Boundary terms in a cluster bound for the attractive Hubbard model on the distorted diamond chain at n = 2/3

Spin-½ electrons move on an infinite one-dimensional lattice with sites A, B and C in each cell. Each cell's bonds, with the far end's cell offset in brackets, are of two types:
  α (strong sides): A–B, C–A(1), with t = 1
  β (weak sides): A–C, B–A(1), with t = 0.8
Coordination numbers are 4 for A, and 2 for B and C.

  H = −Σ_bonds t T_ij + Σ_sites U d_i,

with T_ij = Σ_σ (c†_iσ c_jσ + h.c.), n_i = n_i↑ + n_i↓ and d_i = n_i↑ n_i↓. Here U = −6. There are n = 2/3 electrons per site, or 2 per cell, and e is the ground-state energy per site.

Take the cluster A0 B0 C0 A1 B1, with sites numbered 1 to 5 in that order. Sites are named by position, so B1 is site B of cell 1. Which equalities between the means of equivalent operators raise its lower bound on e most, once the weights of H's own terms are optimized?

Bounds are rounded outwards (lower ones down, upper ones up). Gaps and percentages come from the printed numbers.

Averaging a ground state over the lattice's symmetries keeps its energy and gives equivalent terms equal means. The equivalent sites are B ~ C. So if a cluster operator h has the same total coefficient, for each type of term, as one cell of H − μ Σ n_i, then 3e − 2μ = ⟨h⟩, which is at least the lowest level λ of h over all sectors of particle number and Sᶻ. Each bound has its own best μ, and a cluster's means refer to a mixture of the lowest states of h with the right density. The cluster has the bonds α 12 34 45, β 13 24. Equal weights give
  h = −(2/3)(T_12 + T_34 + T_45) − 0.8(T_13 + T_24) − 3(d_1 + d_4) − 4(d_2 + d_3 + d_5) − μ[0.5(n_1 + n_4) + (2/3)(n_2 + n_3 + n_5)],
and e ≥ −2.52668 at μ ≈ −3.39. The largest sector has 100 states. Some of the means that should agree are (uncertified)
  d_1 0.564, d_4 0.579;
  d_2 0.113, d_3 0.153, d_5 0.101;
  T_12 0.586, T_34 0.530, T_45 0.799;
  T_13 0.938, T_24 0.817;
  n_1 1.264, n_4 1.332;
  n_2 0.347, n_3 0.433, n_5 0.273.
The optimized weights, at μ = −3.3, round to
  h = −0.69 T_12 − 0.98 T_34 − 0.33 T_45 − 0.68 T_13 − 0.92 T_24 − 1.11 d_1 − 4.89 d_4 − 5.98 d_2 − 6.18 d_3 + 0.16 d_5 + 0.69 n_1 + 2.61 n_4 + 3.23 n_2 + 3.35 n_3 + 0.02 n_5.
With 0, 1, 2, … electrons the lowest levels are about 0.00, −0.04, −0.809, −0.803, −0.804, −0.71, −0.51, −0.01, 0.20, 1.54, 1.80. The proved minimum gives e ≥ [−0.80886 − 3.3 × 2]/3 = −2.46962. A separate certificate, not shown, has less rounded coefficients, and its own minimum over all particle numbers gives −2.46837.

Upper bounds come from trial states. Uncorrelated sites, filled at random so as to minimize just the on-site terms, have energy −2. A Hartree–Fock state with no appreciable local spins and about equal densities on equivalent sites gives e ≤ −2.34182. Matrix-product states of bond dimension 16, 40 and 100 give e ≤ −2.39747, −2.39785 and −2.39786. A gap is the distance from a lower bound to −2.39786, relative to the energy −2 + 2.39786 = 0.39786 gained over the uncorrelated sites.

If operators F and G are equivalent in the lattice, a multiple of F − G may be added to h, and the best one forces ⟨F⟩ = ⟨G⟩. We write P_ij = c†_i↑ c†_i↓ c_j↓ c_j↑ + h.c., X_ij = Σ_σ (c†_iσ c_jσ + h.c.) n_i,−σ, Y_ij = Σ_σ (c†_iσ c_jσ + h.c.)(n_i,−σ − n_j,−σ)² and R_kij = c†_k↑ c†_k↓ (c_i↓ c_j↑ + c_j↓ c_i↑) + h.c. For the five types of operator whose means disagree most, among simple ones on up to three orbitals, imposing just the most violated relation gives
  n_1 T_23 − n_4 T_23, with mean 0.038: e ≥ −2.46785;
  R_345 − R_534, with mean 0.035: e ≥ −2.46774;
  R_423 − R_123, with mean 0.034: e ≥ −2.46804;
  Y_12 − Y_45, with mean 0.032: e ≥ −2.46638;
  n_5 T_34 − n_3 T_45, with mean 0.026: e ≥ −2.46821.
Each step below makes such trials and keeps the best, reoptimizing all coefficients. An arrow is a translation, and ~ another symmetry.
step | F | G | their sites | ⟨F⟩, ⟨G⟩ before | both after | lower bound | its rise as a share of the starting gap
1 | Y_12 | Y_45 | A0 B0 → A1 B1 | 0.650, 0.618 | 0.624 | −2.46638 | 2.8%
2 | R_345 | R_534 | C0 A1 B1 ~ B1 C0 A1 | 0.116, 0.078 | 0.094 | −2.46569 | 1.0%
3 | P_45 | P_12 | A1 B1 → A0 B0 | 0.411, 0.369 | 0.396 | −2.46509 | 0.9%
4 | n_1 T_23 | n_4 T_23 | A0 B0 C0 ~ A1 B0 C0 | 0.298, 0.271 | 0.284 | −2.46480 | 0.4%
5 | X_54 | X_34 | B1 A1 ~ C0 A1 | 0.222, 0.207 | 0.207 | −2.46434 | 0.7%
6 | P_24 | P_13 | B0 A1 ~ A0 C0 | 0.347, 0.323 | 0.335 | −2.46407 | 0.4%
7 | Y_13 | Y_24 | A0 C0 ~ B0 A1 | 0.585, 0.574 | 0.582 | −2.46373 | 0.5%
8 | R_312 | R_234 | C0 A0 B0 ~ B0 C0 A1 | 0.166, 0.157 | 0.161 | −2.46352 | 0.3%
9 | n_4 T_12 | n_1 T_34 | A1 A0 B0 ~ A0 C0 A1 | 0.930, 0.911 | 0.921 | −2.46348 | 0.1%
10 | X_12 | X_45 | A0 B0 → A1 B1 | 0.477, 0.472 | 0.473 | −2.46337 | 0.2%
11 | n_3 T_24 | n_2 T_13 | C0 B0 A1 ~ B0 A0 C0 | 0.064, 0.055 | 0.061 | −2.46330 | 0.1%
12 | Y_34 | Y_45 | C0 A1 ~ A1 B1 | 0.627, 0.623 | 0.624 | −2.46319 | 0.2%
13 | R_412 | R_134 | A1 A0 B0 ~ A0 C0 A1 | 0.028, 0.023 | 0.025 | −2.46311 | 0.1%
14 | d_4 T_13 | d_1 T_24 | A1 A0 C0 ~ A0 B0 A1 | 0.384, 0.379 | 0.382 | −2.46307 | 0.1%
15 | n_1 d_2 | n_4 d_5 | A0 B0 → A1 B1 | 0.051, 0.046 | 0.049 | −2.46303 | 0.1%

At step 5 the largest mismatch, 0.023 between n_1 T_24 and n_4 T_13, would have gained 0.00004, against 0.00046 for the one kept.

Optimizing the weights of H's terms imposes 9 relations and gives −2.46837. Whole families, with S_i the spin at i and S_ij = ½ c†_i σ c_j + h.c. (σ being the Pauli matrices), add to that:
family | more relations | lower bound | share of that gap closed
+ X_ij | 9 | −2.46582 | 3.6%
+ Y_ij | 3 | −2.46600 | 3.4%
+ S_i·S_j | 3 | −2.46629 | 2.9%
+ R_kij | 7 | −2.46702 | 1.9%
+ S_k·S_ij | 7 | −2.46712 | 1.8%
+ n_i d_j | 9 | −2.46754 | 1.2%
+ n_k T_ij | 7 | −2.46761 | 1.1%
+ d_k T_ij | 7 | −2.46781 | 0.8%
+ n_k S_i·S_j | 7 | −2.46789 | 0.7%
+ d_k S_i·S_j | 7 | −2.46800 | 0.5%
+ n_i n_j | 3 | −2.46812 | 0.4%
+ d_i d_j | 3 | −2.46819 | 0.3%
+ P_ij | 3 | −2.46823 | 0.2%
+ the families on up to two orbitals together | 33 | −2.46213 | 8.8%
+ the families on up to three orbitals together | 77 | −2.46114 | 10%
The first eight families' largest mismatches at the optimized weights are X_13 0.437 against X_42 0.422; Y_12 0.650 against Y_45 0.618; S_4·S_5 −0.035 against S_1·S_2 −0.040; R_345 0.117 against R_534 0.082; S_4·S_23 −0.069 against S_1·S_23 −0.075; n_2 d_1 0.076 against n_5 d_4 0.063; n_1 T_23 0.293 against n_4 T_23 0.255; d_5 T_34 0.069 against d_3 T_45 0.055.
The family n_k n_i n_j, with two relations, gains next to nothing alone and has no row. The last row took 4 s from a warm start, and the 15 chosen relations reach 74% of its gain over their starting point.

The gap 0.06328 of the best bound splits among the terms of H by the difference of their uncertified means:
term | coefficient per site | mean in the bound | in the best trial state | part of the gap
d_i on A | −2 | 0.5983 | 0.6664 | −0.136
d_i on B and C | −4 | 0.1095 | 0.0890 | 0.082
T_ij on α bonds | −2/3 | 0.7045 | 0.7146 | −0.007
T_ij on β bonds | −8/15 | 0.6693 | 0.4368 | 0.124

Result: −2.46114 ≤ e ≤ −2.39786, a gap of 16%. The lower bound comes from adding the families on up to three orbitals together, by a separate certificate that is not shown. The best mean-field energy found, −2.34182, is too high by 0.05604 to 0.11932.